A ground-state bootstrap for a spin-½ chain with ZIZ, XX and Z terms

Each site n ∈ ℤ has a spin ½, with Pauli matrices Xₙ, Yₙ, Zₙ, and

H = Σₙ [ZₙZₙ₊₂ + 0.5 (XₙXₙ₊₁ + Zₙ)].

Without a trial state, bound ⟨XₙXₙ₊₁⟩ and the energy per site, e, in every translation-invariant ground state.

Bounds are rounded outwards (lower ones down, upper ones up). Widths and percentages come from the printed bounds.

A ground state is stationary and no local operator A can lower its energy, so ⟨[H, A]⟩ = 0 and ⟨A†[H, A]⟩ ≥ 0. Here

[H, Xₙ] = 2i(0.5Yₙ + Zₙ₋₂Yₙ + YₙZₙ₊₂),
[H, Yₙ] = 2i(−0.5Xₙ + 0.5Xₙ₋₁Zₙ + 0.5ZₙXₙ₊₁ − Zₙ₋₂Xₙ − XₙZₙ₊₂),
[H, Zₙ] = 2i(−0.5Xₙ₋₁Yₙ − 0.5YₙXₙ₊₁).

A semidefinite program over locally translation-invariant density matrices on four spins gives only ⟨XₙXₙ₊₁⟩ ≥ −1. Each line adds one equation, or the real part of one inequality, rescaled and with its strings translated to the origin. It was picked for its gain and brevity, from up to 12 violated ones tried at that step. Its value at the previous optimum and the program's new bound follow. Any last steps that gained almost nothing are left out.
- A = X₁Y₂: ⟨Z₁ − X₁X₂ + Y₁Y₂ + X₁Z₂X₃ + 2Y₁Y₂Z₃ − 2Z₁X₂X₃ − 2X₁X₂Z₄ + 2Z₁Y₃Y₄⟩ = 0 (was 1.00), and now ⟨XₙXₙ₊₁⟩ ≥ −0.991.

Starting afresh from ⟨XₙXₙ₊₁⟩ ≤ 1:
- A = 3Z₁ + iY₁X₂: ⟨Z₁ + 10X₁X₂ + 3X₁X₃ + 4Z₁Z₃⟩ ≤ −3 (was 13.00), and now ⟨XₙXₙ₊₁⟩ ≤ 0.209.
- A = Z₁: ⟨X₁X₂⟩ ≤ 0 (was 0.21), and now ⟨XₙXₙ₊₁⟩ ≤ 0.001.

Starting afresh from e ≤ 1.529:
- A = 2X₂ − iY₂ + 2Z₁X₂: ⟨29Z₁ + 10X₁X₂ − 4Y₁Y₂ + 16Z₁Z₂ + 36Z₁Z₃ + 8Z₁Z₄ + 16Z₁Z₂Z₃ + 16Z₁Z₂Z₄⟩ ≤ −4 (was 120.02), and now e ≤ 0.544.
- A = 2Z₁ − iX₁Y₂ + 2iY₁X₂: ⟨Z₁ + 9X₁X₂ + 2Y₁Y₂ − 10Z₁Z₂ + 4X₁X₃ + 20Z₁Z₃ − 8Z₁Z₄⟩ ≤ −4 (was 21.49), and now e ≤ 0.259.
- A = X₁X₂ + 2iX₁Y₂ + 2iY₁X₂: ⟨Z₁ + 8X₁X₂ − 4Y₁Y₂ + 12Z₁Z₂ + 36Z₁Z₃ + 16Z₁Z₄ − 8Z₁Z₂Z₃ − 4Z₁Z₂Z₄ − 4Z₁Z₃Z₄⟩ ≤ 4 (was 51.02), and now e ≤ 0.138.

The state may be averaged over complex conjugation and over the Pauli strings that commute with H, which settles many equations. With the remaining ones that fit the window (for single strings A within it), and the inequalities of all A on k adjacent spins, the bounds are as follows. Widths are those of e, relative to the estimate |e| ≈ 1.03338 from the trial state below.

spins | k | equations | ⟨XₙXₙ₊₁⟩ | e | width / |e| | time
3 | 1 | 0 | −0.997 to 0.001 | −1.125 to −0.062 | 103% | 0.07 s
4 | 2 | 2 | −0.985 to −0.028 | −1.122 to −0.224 | 87% | 0.1 s
5 | 3 | 12 | −0.800 to −0.107 | −1.042 to −0.457 | 57% | 0.7 s
6 | 3 | 56 | −0.788 to −0.112 | −1.03715 to −0.461 | 56% | 7 s

A matrix-product state of bond dimension 32 has ⟨XₙXₙ₊₁⟩ = −0.1383 and proves e ≤ −1.03338. On six spins:

conditions | ⟨XₙXₙ₊₁⟩
equations only | −0.834 to 0.696
equations, k = 1 | −0.834 to 0.001
equations, k = 2 | −0.834 to −0.031
equations, k = 3 | −0.788 to −0.112
e ≤ −1.03338 only | −0.249 to −0.106
equations, k = 3, e ≤ −1.03338 | −0.204 to −0.132

The interval from commutators, of width 0.676, is 4.7 times wider than the one from the trial energy, of width 0.143. On six spins positivity alone gives e ≥ −1.03804, and commutators raise that to −1.03715, closing about 19% of its gap to −1.03338. Without a trial state, the best bounds are −0.788 ≤ ⟨XₙXₙ₊₁⟩ ≤ −0.112 and −1.03715 ≤ e ≤ −0.461. They come from the first table's row for six spins. The programs' certificates are not printed.